Exact dimer ground states of a spin-(3/2, 3/2, ½) chain with one dimer and a lone spin per cell

Each cell n ∈ ℤ has spins aₙ, bₙ and cₙ of lengths 3/2, 3/2 and ½ (ħ = 1), in that order. With Tₙ = aₙ + bₙ,

H = D + λV, D = Σₙ 0.5 Tₙ², V = Σₙ [bₙ·Tₙ₊₁ + 2 cₙ·Tₙ + bₙ₊₁·Tₙ].

Singlets on these dimers have energy 0. Bracket the range −λ₋ ≤ λ ≤ λ₊ in which no state is lower.

Bounds are rounded outwards (lower ones down, upper ones up). Percentages come from the printed bounds.

If C is a spin, or a sum of spins, outside a dimer of total spin T, and has length at most ℓ, then −r T²/2 ≤ C·T ≤ ℓ T²/2, with r = 1 for ℓ = ½ and ℓ + 1 otherwise, the triplet being the worst case. H ≥ 0 as long as each dimer's term in D pays for its terms in λV.

For λ > 0, the terms of V, grouped by dimer, obey (bₙ₋₁ + cₙ + bₙ₊₁)·Tₙ + cₙ·Tₙ ≥ −(9/2 + 1) Tₙ²/2, so λ₊ ≥ 2/11.

Any state with ⟨λV⟩ < 0 wins once |λ| > ⟨D⟩/|⟨V⟩|. Trial states that gained little or nothing are left out. As a product state that repeats every two cells, couple b₁ + c₁ (spin 2) with a₁ to total spin ½, pointing up, so that ⟨a₁·b₁⟩ = −27/8, ⟨a₁·c₁⟩ = −9/8, ⟨bᶻ₁⟩ = 3/4, ⟨cᶻ₁⟩ = 1/4 and ⟨aᶻ₁⟩ = −1/2; likewise b₂ + c₂ with a₂, pointing down. Per cell this has ⟨D⟩ = 3/8 and ⟨V⟩ = −9/8, so λ₊ ≤ 1/3. The best state of a finite run, with singlets and unpolarized lone spins elsewhere, gives λ₊ ≤ 0.3310 on a₁…b₂ (total spin ½) and 0.2664 on a₁…c₂ (0). Matrix-product states of bond dimension χ give λ₊ ≤ 0.8045/3.3634 ≤ 0.2392 (χ = 8), 0.5457/2.3723 ≤ 0.2301 (χ = 16) and 0.5361/2.3450 ≤ 0.2287 (χ = 32). Sharing each term among its copies in a cluster, equally or optimally, gives these lower bounds on λ₊:

best cluster tried of each length | equal shares | optimized | short of 0.2287 by | time
a₁…b₂ | 0.165 | 0.178 | 22% | 0.06 s
a₁…c₂ | 0.178 | 0.178 | 22% | 0.07 s
b₁…b₃ | 0.144 | 0.194 | 15% | 0.8 s
b₁…c₃ | 0.1799 | 0.197 | 14% | 3 s

So 0.197 ≤ λ₊ ≤ 0.2287. The lower bound comes from the row b₁…c₃, and the upper from the state with χ = 32, by separate certificates that are not printed.

For λ < 0, the terms of −V, grouped by dimer, obey −(bₙ₋₁ + cₙ + bₙ₊₁)·Tₙ − cₙ·Tₙ ≥ −(7/2 + 1/2) Tₙ²/2, so λ₋ ≥ 1/4. H is also the sum of the translates of

(1/3) T₁² + (1/6) T₂² + λ[b₁·T₂ + 2 c₁·T₁ + b₂·T₁],

which on a₁…b₂ first turns negative at |λ| = 0.2665 for total spin 3/2, 0.3121 for 5/2, 0.3605 for 7/2 and 0.4072 for 9/2 (and no sooner for any other), so λ₋ ≥ 0.266.

As a product state that repeats every cell, point a₁, b₁, c₁ up. Per cell this has ⟨D⟩ = 6 and ⟨V⟩ = 12, so λ₋ ≤ 1/2. Finite runs give λ₋ ≤ 0.4301 on a₁…c₂ (total spin 2). Matrix-product states give λ₋ ≤ 2.5033/6.5305 ≤ 0.3834 (χ = 4), 1.1693/3.5996 ≤ 0.3249 (χ = 8), 0.6666/2.1749 ≤ 0.3065 (χ = 16) and 0.6526/2.1323 ≤ 0.3061 (χ = 32). The shares printed above for a₁…b₂ are rounded, so its optimized bound below is higher. Clusters give these lower bounds on λ₋:

best cluster tried of each length | equal shares | optimized | short of 0.3061 by | time
a₁…b₂ | 0.254 | 0.267 | 13% | 0.05 s
a₁…c₂ | 0.270 | 0.270 | 12% | 0.07 s
c₁…c₃ | 0.270 | 0.270 | 12% | 0.2 s
b₁…c₃ | 0.242 | 0.272 | 11% | 3 s

So 0.272 ≤ λ₋ ≤ 0.3061. The lower bound comes from the row b₁…c₃, and the upper from the state with χ = 32, by separate certificates that are not printed.